# Squares that vanish on the high-spin state: the three half-filled orbitals of TiF at 1.59 Å, taken as a quartet

TiF, with its nuclei 1.59 Å apart along z. We keep 3 electrons in 3 localized ROHF/def2-TZVP orbitals of the quartet, and freeze the other 28. Half filled in the mean field: 1 = s(Ti), 2 = dxy(Ti), 3 = dx²−y²(Ti).

H = Σ h_pq E_pq + ½ Σ (pq|rs) (E_pq E_rs − δ_qr E_ps), where E_pq = a†_p↑ a_q↑ + a†_p↓ a_q↓. It is defined by these rounded integrals, in millihartree, with h_pq = h_qp and (pq|rs) = (qp|rs) = (rs|pq). Any others are zero.
h11 = −822, h22 = −1212, h33 = −1212
(11|11) = 259, (11|22) = 307, (11|33) = 307, (22|22) = 619, (22|33) = 593, (33|33) = 619
(12|12) = 11, (13|13) = 11, (23|23) = 13

Proved bounds are rounded outwards. Means, estimates and other approximate numbers below are rounded one at a time, so a list of them can miss its exact total in the last digit, and one that shows as zero may just be small.

The determinant |↑↑↑⟩, with every spin up, is the only one with its spin, so it is an exact eigenstate. Its energy is E₀ = −822 − 1212 − 1212 + 307 + 307 + 593 − 11 − 11 − 13 = −2074. Is it the lowest state of 3 electrons, and by how much? The aim is to decide that by writing H − E₀ as a sum of squares |A|² = A†A with nothing left over.

Diagonalizing in floating point finds no lower state, so try to prove that there is none.

## Which squares can appear

The squares must add up to zero in this state, so each A must annihilate it. Write E12 for E_pq with p = 1 and q = 2, n1 = E11 and T12 = E12 + E21. The state has no singlet pair to remove and no room to add one, so P_pp = a_p↓ a_p↑ and P_pq = a_q↓ a_p↑ + a_p↓ a_q↑ annihilate it, and so do their adjoints. No electron can move either, so E_pq − δ_pq annihilates it too. Operators that remove a triplet pair don't, so the repulsion of triplet pairs has to be disposed of in some other way. Between the pairs pq and rs it is (pr|qs) − (ps|qr), with the lower triangle
12: 296
13: 0, 296
23: 0, 0, 580

## Cancelling the triplet repulsion

Each electron has two partners, so for any symmetric matrix λ we may subtract λ(1) + λ(2) from the repulsion of every pair if we add 2 λ to h. With three orbitals, λ has just as many elements as the triplet matrix, and cancels it exactly. The diagonal needs λ_pp + λ_qq = (pp|qq) − (pq|pq), and the rest λ_pq = (pq|rr) − (pr|rq), where r is the third orbital:
λ11 = 6, λ22 = 290, λ33 = 290

What remains is H − E₀ = Σ M_xy P_x†P_y + f. Between the pairs pq and rs, M is half of (pr|qs) + (ps|qr) for the shifted repulsion:
P11: 247
P22: 11, 39
P33: 11, 13, 39
P12: 0, 0, 0, 11
P13: 0, 0, 0, 0, 11
P23: 0, 0, 0, 0, 0, 13
The one-electron part f vanishes in the high-spin state. With its highest level taken as zero, it is
f = 178 − 178 n1

## Paying for the one-electron part

Let N_s = Σ |P_pp|² + ½ Σ_{p<q} |P_pq|² count the singlet pairs. It equals (3.75 − S(S + 1))/2 for total spin S, and so does the same sum for the adjoints. Call the margin of a matrix the largest γ for which its quadratic form is still a sum of squares after subtracting γ N_s. It is the lowest eigenvalue between normalized pairs, which we round down and check exactly. M has the margin 22, but f favours pairing the electrons in its lowest eigenvectors, and has to be paid for first.

The squares of the adjoints supply one-electron terms. For different p, q and r,
P_pp P_pp† − P_pp† P_pp = 1 − n_p
P_pq P_pq† − P_pq† P_pq = 2 − n_p − n_q
P_pq P_pp† − P_pp† P_pq = −E_pq
P_rq P_rp† − P_rp† P_rq = −E_pq
So look for a symmetric Q with Σ Q_xy (P_y P_x† − P_x† P_y) = f, up to a multiple of the fixed number of electrons. Then what remains is Σ Q_xy P_y P_x† + Σ (M − Q)_xy P_x†P_y. The simplest solution pays for each level with its own P_pp, and for each hop with the P_pp of the lower of its two orbitals:
Q(P11, P11) = 178
Q has the margin 0 and M − Q has 22, so H − E₀ ≥ 22 N_s.

There are more unknowns than equations, so the other pairs can share the load. A numerical search for the largest total margin reaches about 22.0 (computed, not proved), and its rounded Q gains nothing over the simplest solution, so we keep the simplest one.

## Result

So it is proved that the multiplet with S = 3/2 is the only ground state of this Hamiltonian, as Hund's first rule would suggest, with the energy −2074 exactly, and that every other spin lies above it by at least the amount in the table. Only these orbitals take part, and they were optimized for one spin, so this doesn't settle the molecule's own spin.
The last column comes from diagonalizing in floating point, and isn't part of the proof.

| S | N_s | lower bound on its energy minus E₀ | computed |
| --- | --- | --- | --- |
| 1/2 | 1.5 | 33 | 33.0 |

# The same method for the three half-filled orbitals of TiF at 2.60 Å, taken as a quartet

TiF, with its nuclei 2.60 Å apart along z. We keep 3 electrons in 3 localized ROHF/def2-TZVP orbitals of the quartet, and freeze the other 28. Half filled in the mean field: 1 = s(Ti), 2 = dxy(Ti), 3 = dx²−y²(Ti).

H = Σ h_pq E_pq + ½ Σ (pq|rs) (E_pq E_rs − δ_qr E_ps), where E_pq = a†_p↑ a_q↑ + a†_p↓ a_q↓. It is defined by these rounded integrals, in millihartree, with h_pq = h_qp and (pq|rs) = (qp|rs) = (rs|pq). Any others are zero.
h11 = −918, h22 = −1386, h33 = −1386
(11|11) = 282, (11|22) = 323, (11|33) = 323, (22|22) = 659, (22|33) = 631, (33|33) = 659
(12|12) = 10, (13|13) = 10, (23|23) = 14

The determinant |↑↑↑⟩, with every spin up, is the only one with its spin, so it is an exact eigenstate. Its energy is E₀ = −918 − 1386 − 1386 + 323 + 323 + 631 − 10 − 10 − 14 = −2447. Is it the lowest state of 3 electrons, and by how much? The aim is to decide that by writing H − E₀ as a sum of squares |A|² = A†A with nothing left over.

Diagonalizing in floating point finds no lower state, so try to prove that there is none.

## Which squares can appear

The state has no singlet pair to remove and no room to add one, so P_pp = a_p↓ a_p↑ and P_pq = a_q↓ a_p↑ + a_p↓ a_q↑ annihilate it, and so do their adjoints. Operators that remove a triplet pair don't, so the repulsion of triplet pairs has to be disposed of in some other way. Between the pairs pq and rs it is (pr|qs) − (ps|qr), with the lower triangle
12: 313
13: 0, 313
23: 0, 0, 617

## Cancelling the triplet repulsion

Each electron has two partners, so for any symmetric matrix λ we may subtract λ(1) + λ(2) from the repulsion of every pair if we add 2 λ to h. The diagonal needs λ_pp + λ_qq = (pp|qq) − (pq|pq), and the rest λ_pq = (pq|rr) − (pr|rq), where r is the third orbital:
λ11 = 4.5, λ22 = 308.5, λ33 = 308.5

What remains is H − E₀ = Σ M_xy P_x†P_y + f. Between the pairs pq and rs, M is half of (pr|qs) + (ps|qr) for the shifted repulsion:
P11: 273
P22: 10, 42
P33: 10, 14, 42
P12: 0, 0, 0, 10
P13: 0, 0, 0, 0, 10
P23: 0, 0, 0, 0, 0, 14
The one-electron part f vanishes in the high-spin state. With its highest level taken as zero, it is
f = 140 − 140 n1

## Paying for the one-electron part

Let N_s = Σ |P_pp|² + ½ Σ_{p<q} |P_pq|² count the singlet pairs. It equals (3.75 − S(S + 1))/2 for total spin S, and so does the same sum for the adjoints. M has the margin 20, but f favours pairing the electrons in its lowest eigenvectors, and has to be paid for first.

The simplest solution pays for each level with its own P_pp, and for each hop with the P_pp of the lower of its two orbitals:
Q(P11, P11) = 140
Q has the margin 0 and M − Q has 20, so H − E₀ ≥ 20 N_s.

A numerical search for the largest total margin reaches about 20.0 (computed, not proved), and its rounded Q gains nothing over the simplest solution, so we keep the simplest one.

## Result

So it is proved that the multiplet with S = 3/2 is the only ground state of this Hamiltonian, as Hund's first rule would suggest, with the energy −2447 exactly, and that every other spin lies above it by at least the amount in the table. Only these orbitals take part, and they were optimized for one spin, so this doesn't settle the molecule's own spin.
The last column comes from diagonalizing in floating point, and isn't part of the proof.

| S | N_s | lower bound on its energy minus E₀ | computed |
| --- | --- | --- | --- |
| 1/2 | 1.5 | 30 | 30.0 |

# The same method for the three half-filled orbitals of TiF at 4.70 Å, taken as a quartet

TiF, with its nuclei 4.70 Å apart along z. We keep 3 electrons in 3 localized ROHF/def2-TZVP orbitals of the quartet, and freeze the other 28. Half filled in the mean field: 1 = s(Ti), 2 = dxy(Ti), 3 = dx²−y²(Ti).

H = Σ h_pq E_pq + ½ Σ (pq|rs) (E_pq E_rs − δ_qr E_ps), where E_pq = a†_p↑ a_q↑ + a†_p↓ a_q↓. It is defined by these rounded integrals, in millihartree, with h_pq = h_qp and (pq|rs) = (qp|rs) = (rs|pq). Any others are zero.
h11 = −1022, h22 = −1501, h33 = −1501
(11|11) = 278, (11|22) = 338, (11|33) = 338, (22|22) = 666, (22|33) = 638, (33|33) = 666
(12|12) = 11, (13|13) = 11, (23|23) = 14

The determinant |↑↑↑⟩, with every spin up, is the only one with its spin, so it is an exact eigenstate. Its energy is E₀ = −1022 − 1501 − 1501 + 338 + 338 + 638 − 11 − 11 − 14 = −2746. Is it the lowest state of 3 electrons, and by how much? The aim is to decide that by writing H − E₀ as a sum of squares |A|² = A†A with nothing left over.

Diagonalizing in floating point finds no lower state, so try to prove that there is none.

## Which squares can appear

The state has no singlet pair to remove and no room to add one, so P_pp = a_p↓ a_p↑ and P_pq = a_q↓ a_p↑ + a_p↓ a_q↑ annihilate it, and so do their adjoints. Operators that remove a triplet pair don't, so the repulsion of triplet pairs has to be disposed of in some other way. Between the pairs pq and rs it is (pr|qs) − (ps|qr), with the lower triangle
12: 327
13: 0, 327
23: 0, 0, 624

## Cancelling the triplet repulsion

Each electron has two partners, so for any symmetric matrix λ we may subtract λ(1) + λ(2) from the repulsion of every pair if we add 2 λ to h. The diagonal needs λ_pp + λ_qq = (pp|qq) − (pq|pq), and the rest λ_pq = (pq|rr) − (pr|rq), where r is the third orbital:
λ11 = 15, λ22 = 312, λ33 = 312

What remains is H − E₀ = Σ M_xy P_x†P_y + f. Between the pairs pq and rs, M is half of (pr|qs) + (ps|qr) for the shifted repulsion:
P11: 248
P22: 11, 42
P33: 11, 14, 42
P12: 0, 0, 0, 11
P13: 0, 0, 0, 0, 11
P23: 0, 0, 0, 0, 0, 14
The one-electron part f vanishes in the high-spin state. With its highest level taken as zero, it is
f = 115 − 115 n1

## Paying for the one-electron part

Let N_s = Σ |P_pp|² + ½ Σ_{p<q} |P_pq|² count the singlet pairs. It equals (3.75 − S(S + 1))/2 for total spin S, and so does the same sum for the adjoints. M has the margin 22, but f favours pairing the electrons in its lowest eigenvectors, and has to be paid for first.

The simplest solution pays for each level with its own P_pp, and for each hop with the P_pp of the lower of its two orbitals:
Q(P11, P11) = 115
Q has the margin 0 and M − Q has 22, so H − E₀ ≥ 22 N_s.

A numerical search for the largest total margin reaches about 22.0 (computed, not proved), and its rounded Q gains nothing over the simplest solution, so we keep the simplest one.

## Result

So it is proved that the multiplet with S = 3/2 is the only ground state of this Hamiltonian, as Hund's first rule would suggest, with the energy −2746 exactly, and that every other spin lies above it by at least the amount in the table. Only these orbitals take part, and they were optimized for one spin, so this doesn't settle the molecule's own spin.
The last column comes from diagonalizing in floating point, and isn't part of the proof.

| S | N_s | lower bound on its energy minus E₀ | computed |
| --- | --- | --- | --- |
| 1/2 | 1.5 | 33 | 33.0 |

# The same method for the three half-filled orbitals of ScAl⁺ at 2.75 Å, taken as a quartet

ScAl⁺, with its nuclei 2.75 Å apart along z. We keep 3 electrons in 3 localized ROHF/def2-TZVP orbitals of the quartet, and freeze the other 30. Half filled in the mean field: 1 = σ(Sc–Al), 2 = πy(Sc–Al), 3 = πx(Sc–Al).

H = Σ h_pq E_pq + ½ Σ (pq|rs) (E_pq E_rs − δ_qr E_ps), where E_pq = a†_p↑ a_q↑ + a†_p↓ a_q↓. It is defined by these rounded integrals, in millihartree, with h_pq = h_qp and (pq|rs) = (qp|rs) = (rs|pq). Any others are zero.
h11 = −873, h22 = −1043, h33 = −1043
(11|11) = 269, (11|22) = 247, (11|33) = 247, (22|22) = 423, (22|33) = 393, (33|33) = 423
(12|12) = 15, (13|13) = 15, (23|23) = 15

The determinant |↑↑↑⟩, with every spin up, is the only one with its spin, so it is an exact eigenstate. Its energy is E₀ = −873 − 1043 − 1043 + 247 + 247 + 393 − 15 − 15 − 15 = −2117. Is it the lowest state of 3 electrons, and by how much? The aim is to decide that by writing H − E₀ as a sum of squares |A|² = A†A with nothing left over.

Diagonalizing in floating point finds no lower state, so try to prove that there is none.

## Which squares can appear

The state has no singlet pair to remove and no room to add one, so P_pp = a_p↓ a_p↑ and P_pq = a_q↓ a_p↑ + a_p↓ a_q↑ annihilate it, and so do their adjoints. Operators that remove a triplet pair don't, so the repulsion of triplet pairs has to be disposed of in some other way. Between the pairs pq and rs it is (pr|qs) − (ps|qr), with the lower triangle
12: 232
13: 0, 232
23: 0, 0, 378

## Cancelling the triplet repulsion

Each electron has two partners, so for any symmetric matrix λ we may subtract λ(1) + λ(2) from the repulsion of every pair if we add 2 λ to h. The diagonal needs λ_pp + λ_qq = (pp|qq) − (pq|pq), and the rest λ_pq = (pq|rr) − (pr|rq), where r is the third orbital:
λ11 = 43, λ22 = 189, λ33 = 189

What remains is H − E₀ = Σ M_xy P_x†P_y + f. Between the pairs pq and rs, M is half of (pr|qs) + (ps|qr) for the shifted repulsion:
P11: 183
P22: 15, 45
P33: 15, 15, 45
P12: 0, 0, 0, 15
P13: 0, 0, 0, 0, 15
P23: 0, 0, 0, 0, 0, 15
The one-electron part f vanishes in the high-spin state. With its highest level taken as zero, it is
f = 122 − 122 n1

## Paying for the one-electron part

Let N_s = Σ |P_pp|² + ½ Σ_{p<q} |P_pq|² count the singlet pairs. It equals (3.75 − S(S + 1))/2 for total spin S, and so does the same sum for the adjoints. M has the margin 30, but f favours pairing the electrons in its lowest eigenvectors, and has to be paid for first.

The simplest solution pays for each level with its own P_pp, and for each hop with the P_pp of the lower of its two orbitals:
Q(P11, P11) = 122
Q has the margin 0 and M − Q has 30, so H − E₀ ≥ 30 N_s.

A numerical search for the largest total margin reaches about 30.0 (computed, not proved), and its rounded Q gains nothing over the simplest solution, so we keep the simplest one.

## Result

So it is proved that the multiplet with S = 3/2 is the only ground state of this Hamiltonian, as Hund's first rule would suggest, with the energy −2117 exactly, and that every other spin lies above it by at least the amount in the table. Only these orbitals take part, and they were optimized for one spin, so this doesn't settle the molecule's own spin.
The last column comes from diagonalizing in floating point, and isn't part of the proof.

| S | N_s | lower bound on its energy minus E₀ | computed |
| --- | --- | --- | --- |
| 1/2 | 1.5 | 45 | 45.0 |

# The same method for the three half-filled orbitals of GaAl⁻ at 3.10 Å, taken as a quartet

GaAl⁻, with its nuclei 3.10 Å apart along z. We keep 3 electrons in 3 localized ROHF/def2-TZVP orbitals of the quartet, and freeze the other 42. Half filled in the mean field: 1 = σ(Ga–Al), 2 = πx(Ga–Al), 3 = πy(Ga–Al).

H = Σ h_pq E_pq + ½ Σ (pq|rs) (E_pq E_rs − δ_qr E_ps), where E_pq = a†_p↑ a_q↑ + a†_p↓ a_q↓. It is defined by these rounded integrals, in millihartree, with h_pq = h_qp and (pq|rs) = (qp|rs) = (rs|pq). Any others are zero.
h11 = −458, h22 = −417, h33 = −417
(11|11) = 248, (11|22) = 212, (11|33) = 212, (22|22) = 219, (22|33) = 200, (33|33) = 219
(12|12) = 13, (13|13) = 13, (23|23) = 10

The determinant |↑↑↑⟩, with every spin up, is the only one with its spin, so it is an exact eigenstate. Its energy is E₀ = −458 − 417 − 417 + 212 + 212 + 200 − 13 − 13 − 10 = −704. Is it the lowest state of 3 electrons, and by how much? The aim is to decide that by writing H − E₀ as a sum of squares |A|² = A†A with nothing left over.

Diagonalizing in floating point finds no lower state, so try to prove that there is none.

## Which squares can appear

The state has no singlet pair to remove and no room to add one, so P_pp = a_p↓ a_p↑ and P_pq = a_q↓ a_p↑ + a_p↓ a_q↑ annihilate it, and so do their adjoints. Operators that remove a triplet pair don't, so the repulsion of triplet pairs has to be disposed of in some other way. Between the pairs pq and rs it is (pr|qs) − (ps|qr), with the lower triangle
12: 199
13: 0, 199
23: 0, 0, 190

## Cancelling the triplet repulsion

Each electron has two partners, so for any symmetric matrix λ we may subtract λ(1) + λ(2) from the repulsion of every pair if we add 2 λ to h. The diagonal needs λ_pp + λ_qq = (pp|qq) − (pq|pq), and the rest λ_pq = (pq|rr) − (pr|rq), where r is the third orbital:
λ11 = 104, λ22 = 95, λ33 = 95

What remains is H − E₀ = Σ M_xy P_x†P_y + f. Between the pairs pq and rs, M is half of (pr|qs) + (ps|qr) for the shifted repulsion:
P11: 40
P22: 13, 29
P33: 13, 10, 29
P12: 0, 0, 0, 13
P13: 0, 0, 0, 0, 13
P23: 0, 0, 0, 0, 0, 10
The one-electron part f vanishes in the high-spin state. With its highest level taken as zero, it is
f = 23 − 23 n1

## Paying for the one-electron part

Let N_s = Σ |P_pp|² + ½ Σ_{p<q} |P_pq|² count the singlet pairs. It equals (3.75 − S(S + 1))/2 for total spin S, and so does the same sum for the adjoints. M has the margin 19, but f favours pairing the electrons in its lowest eigenvectors, and has to be paid for first.

The simplest solution pays for each level with its own P_pp, and for each hop with the P_pp of the lower of its two orbitals:
Q(P11, P11) = 23
Q has the margin 0 and M − Q has 6.5, so H − E₀ ≥ 6.5 N_s.

A numerical search for the largest total margin reaches about 16.2 (computed, not proved), and its rounded Q is
Q(P11, P11) = 22, Q(P22, P22) = 4, Q(P33, P33) = 4, Q(P12, P12) = 5, Q(P13, P13) = 5, Q(P11, P22) = 10, Q(P11, P33) = 10, Q(P22, P33) = 4
Q has the margin −0.8 and M − Q has 16, so H − E₀ ≥ 15.2 N_s.

## Result

So it is proved that the multiplet with S = 3/2 is the only ground state of this Hamiltonian, as Hund's first rule would suggest, with the energy −704 exactly, and that every other spin lies above it by at least the amount in the table. Only these orbitals take part, and they were optimized for one spin, so this doesn't settle the molecule's own spin.
The last column comes from diagonalizing in floating point, and isn't part of the proof.

| S | N_s | lower bound on its energy minus E₀ | computed |
| --- | --- | --- | --- |
| 1/2 | 1.5 | 22.8 | 25.4 |

# The same method for the three half-filled orbitals of GaAl⁻ at 5.35 Å, taken as a quartet

GaAl⁻, with its nuclei 5.35 Å apart along z. We keep 3 electrons in 3 localized ROHF/def2-TZVP orbitals of the quartet, and freeze the other 42. Half filled in the mean field: 1 = σ(Ga–Al), 2 = πx(Ga–Al), 3 = πy(Ga–Al).

H = Σ h_pq E_pq + ½ Σ (pq|rs) (E_pq E_rs − δ_qr E_ps), where E_pq = a†_p↑ a_q↑ + a†_p↓ a_q↓. It is defined by these rounded integrals, in millihartree, with h_pq = h_qp and (pq|rs) = (qp|rs) = (rs|pq). Any others are zero.
h11 = −340, h22 = −312, h33 = −312
(11|11) = 199, (11|22) = 169, (11|33) = 169, (22|22) = 177, (22|33) = 162, (33|33) = 177
(12|12) = 9, (13|13) = 9, (23|23) = 7

The determinant |↑↑↑⟩, with every spin up, is the only one with its spin, so it is an exact eigenstate. Its energy is E₀ = −340 − 312 − 312 + 169 + 169 + 162 − 9 − 9 − 7 = −489. Is it the lowest state of 3 electrons, and by how much? The aim is to decide that by writing H − E₀ as a sum of squares |A|² = A†A with nothing left over.

Diagonalizing in floating point finds no lower state, so try to prove that there is none.

## Which squares can appear

The state has no singlet pair to remove and no room to add one, so P_pp = a_p↓ a_p↑ and P_pq = a_q↓ a_p↑ + a_p↓ a_q↑ annihilate it, and so do their adjoints. Operators that remove a triplet pair don't, so the repulsion of triplet pairs has to be disposed of in some other way. Between the pairs pq and rs it is (pr|qs) − (ps|qr), with the lower triangle
12: 160
13: 0, 160
23: 0, 0, 155

## Cancelling the triplet repulsion

Each electron has two partners, so for any symmetric matrix λ we may subtract λ(1) + λ(2) from the repulsion of every pair if we add 2 λ to h. The diagonal needs λ_pp + λ_qq = (pp|qq) − (pq|pq), and the rest λ_pq = (pq|rr) − (pr|rq), where r is the third orbital:
λ11 = 82.5, λ22 = 77.5, λ33 = 77.5

What remains is H − E₀ = Σ M_xy P_x†P_y + f. Between the pairs pq and rs, M is half of (pr|qs) + (ps|qr) for the shifted repulsion:
P11: 34
P22: 9, 22
P33: 9, 7, 22
P12: 0, 0, 0, 9
P13: 0, 0, 0, 0, 9
P23: 0, 0, 0, 0, 0, 7
The one-electron part f vanishes in the high-spin state. With its highest level taken as zero, it is
f = 18 − 18 n1

## Paying for the one-electron part

Let N_s = Σ |P_pp|² + ½ Σ_{p<q} |P_pq|² count the singlet pairs. It equals (3.75 − S(S + 1))/2 for total spin S, and so does the same sum for the adjoints. M has the margin 14, but f favours pairing the electrons in its lowest eigenvectors, and has to be paid for first.

The simplest solution pays for each level with its own P_pp, and for each hop with the P_pp of the lower of its two orbitals:
Q(P11, P11) = 18
Q has the margin 0 and M − Q has 8.2, so H − E₀ ≥ 8.2 N_s.

A numerical search for the largest total margin reaches about 14.0 (computed, not proved), and its rounded Q is
Q(P11, P11) = 18, Q(P22, P22) = 2, Q(P33, P33) = 2, Q(P12, P12) = 2, Q(P13, P13) = 2, Q(P11, P22) = 5, Q(P11, P33) = 5, Q(P22, P33) = 2
Q has the margin 0 and M − Q has 13.2, so H − E₀ ≥ 13.2 N_s.

## Result

So it is proved that the multiplet with S = 3/2 is the only ground state of this Hamiltonian, as Hund's first rule would suggest, with the energy −489 exactly, and that every other spin lies above it by at least the amount in the table. Only these orbitals take part, and they were optimized for one spin, so this doesn't settle the molecule's own spin.
The last column comes from diagonalizing in floating point, and isn't part of the proof.

| S | N_s | lower bound on its energy minus E₀ | computed |
| --- | --- | --- | --- |
| 1/2 | 1.5 | 19.8 | 21.8 |